Local energies of the spin-1 Ising–Heisenberg dimerized J₁–J₂ chain with a field along z

Each cell n ∈ ℤ has spins aₙ and bₙ of length 1 (ħ = 1), and

H = Σₙ [aᶻₙbᶻₙ + 1.5 bₙ·aₙ₊₁ + 0.75 (aₙ·aₙ₊₁ + bₙ·bₙ₊₁) − aᶻₙ − bᶻₙ].

Bound the ground-state energy per cell, e, by Barta's inequality with Jastrow functions.

Bounds are rounded outwards (lower ones down, upper ones and ⟨H⟩ up). Gaps come from the printed bounds.

Turning a₁, b₁, a₃, b₃, … by π about z leaves no positive off-diagonal element. The ground state is then nonnegative, so for any ψ > 0, e is an average of the local energy Hψ/ψ per cell over configurations, and at least its minimum. For spins of length s and z component m, put ψ = φ Π √binomial(2s, s + m). A step from m to m ± 1 then contributes s ∓ m in place of a square root. A pattern lists the sites in the order a₁, b₁, a₂, … and repeats. In patterns, +, 0 and − are m = 1, 0 and −1.

For φ = 1 the local energy is 2 on ++, −2.5 on +0, −4 on +−, −3 on 00, −6 on ++0−, −8 on ++−− and −5 on +0−−, and a search of all patterns finds nothing lower than −8.

For φ = Πₙ u^((aᶻₙ)² + (bᶻₙ)²), lowering bᶻₙ and raising aᶻₙ₊₁ multiplies φ by u^(−2bᶻₙ + 2aᶻₙ₊₁ + 2); lowering aᶻₙ and raising aᶻₙ₊₁, by u^(−2aᶻₙ + 2aᶻₙ₊₁ + 2); lowering bᶻₙ and raising bᶻₙ₊₁, by u^(−2bᶻₙ + 2bᶻₙ₊₁ + 2) (with the values before the move).

pattern | local energy | at u = 4/3
++ | 2 | 2.0000
+0 | −1.75 − 0.75u² | −3.0833
+− | −1 − 3u⁻² | −2.6875
00 | −3u² | −5.3333
++0− | −3 − 3u⁻² | −4.6875
++−− | −2 − 6u⁻² | −5.3750

Each piece of the local energy depends on at most three consecutive spins, so a configuration is a path through overlapping words, and the lowest is a cycle. The table shows a few, including the lowest from a search of them all, the pattern ++−−, so e ≥ −5.375.

For φ = Πₙ u^((aᶻₙ)² + (bᶻₙ)²) v^(aᶻₙbᶻₙ) w^(bᶻₙaᶻₙ₊₁), lowering bᶻₙ and raising aᶻₙ₊₁ multiplies φ by u^(−2bᶻₙ + 2aᶻₙ₊₁ + 2) v^(−aᶻₙ + bᶻₙ₊₁) w^(bᶻₙ − aᶻₙ₊₁ − 1); lowering aᶻₙ and raising aᶻₙ₊₁, by u^(−2aᶻₙ + 2aᶻₙ₊₁ + 2) v^(−bᶻₙ + bᶻₙ₊₁) w^(−bᶻₙ₋₁ + bᶻₙ); lowering bᶻₙ and raising bᶻₙ₊₁, by u^(−2bᶻₙ + 2bᶻₙ₊₁ + 2) v^(−aᶻₙ + aᶻₙ₊₁) w^(−aᶻₙ₊₁ + aᶻₙ₊₂).

pattern | local energy | at u = 6/5, v = 13/12, w = 11/13
++ | 2 | 2.0000
+0 | −0.25 − 1.5v − 0.75u² | −2.9550
+− | −1 − 3u⁻²v²w | −3.0689
00 | −1.5(u²w⁻¹ + u²) | −4.7127
++−− | −2 − 3(u⁻²v⁻²w + u⁻²v⁻²w²) | −4.7730
++−0+0−++−0+0− | −27/14 − (6/7)u⁻²v⁻¹w − (3/7)(u⁻²v⁻¹w² + u⁻²w + u⁻²v + u⁻²v²w⁻¹ + v⁻¹) − (3/14)(v⁻²w² + v²w⁻²) − (3/28)(u²v⁻²w² + u²v²w⁻²) | −4.80185

With words of five spins, the search finds no cycle below the pattern ++−0+0−++−0+0−, so e ≥ −4.8019.

A matrix-product state of bond dimension 32 gives e ≤ −3.912. Each row below optimizes one factor for every product of z components of its type, but for the conserved total, whose factor affects only ⟨H⟩ and is tuned for that. Distances count places in the order above. The factors printed above were simplified, so a row of the same type can do better. A gap is the distance to −3.912 as a fraction of |e| ≈ 3.912.

products | factors | e ≥ | gap | some lowest patterns | ⟨H⟩ in ψ | time without ⟨H⟩
one site | 3 | −5.359 | 37% | 00, ++−− | −2.911 | 0.01 s
pairs, distance ≤ 1 | 5 | −4.777 | 22% | 00, ++−−, ++−0+0−+0− | −3.212 | 0.03 s
pairs, distance ≤ 2 | 7 | −4.182 | 6.9% | +++−−0, ++0−−+, ++−+000000+− | −3.740 | 0.07 s
pairs, distance ≤ 3 | 9 | −4.181 | 6.9% | +++−−0, ++0−−+, ++−+000000+− | −3.739 | 0.6 s
degree ≤ 4, distance ≤ 1 | 11 | −4.687 | 20% | 00, ++−−, +−−+ | −3.223 | 0.06 s
degree ≤ 4, distance ≤ 2 | 27 | −4.130 | 5.6% | +0−−0+, ++00−++−00, +++0−−0++0−− | −3.731 | 0.9 s

So local energies and that state give −4.130 ≤ e ≤ −3.912. The lower bound comes from the optimized factors of the row “degree ≤ 4, distance ≤ 2”, by a separate certificate that is not printed. For comparison, locally translation-invariant density matrices on six spins give e ≥ −4.041 (2 s), a gap of 0.129, which is 1.7 times narrower than the 0.218 of local energies. Altogether, with those density matrices, −4.041 ≤ e ≤ −3.912.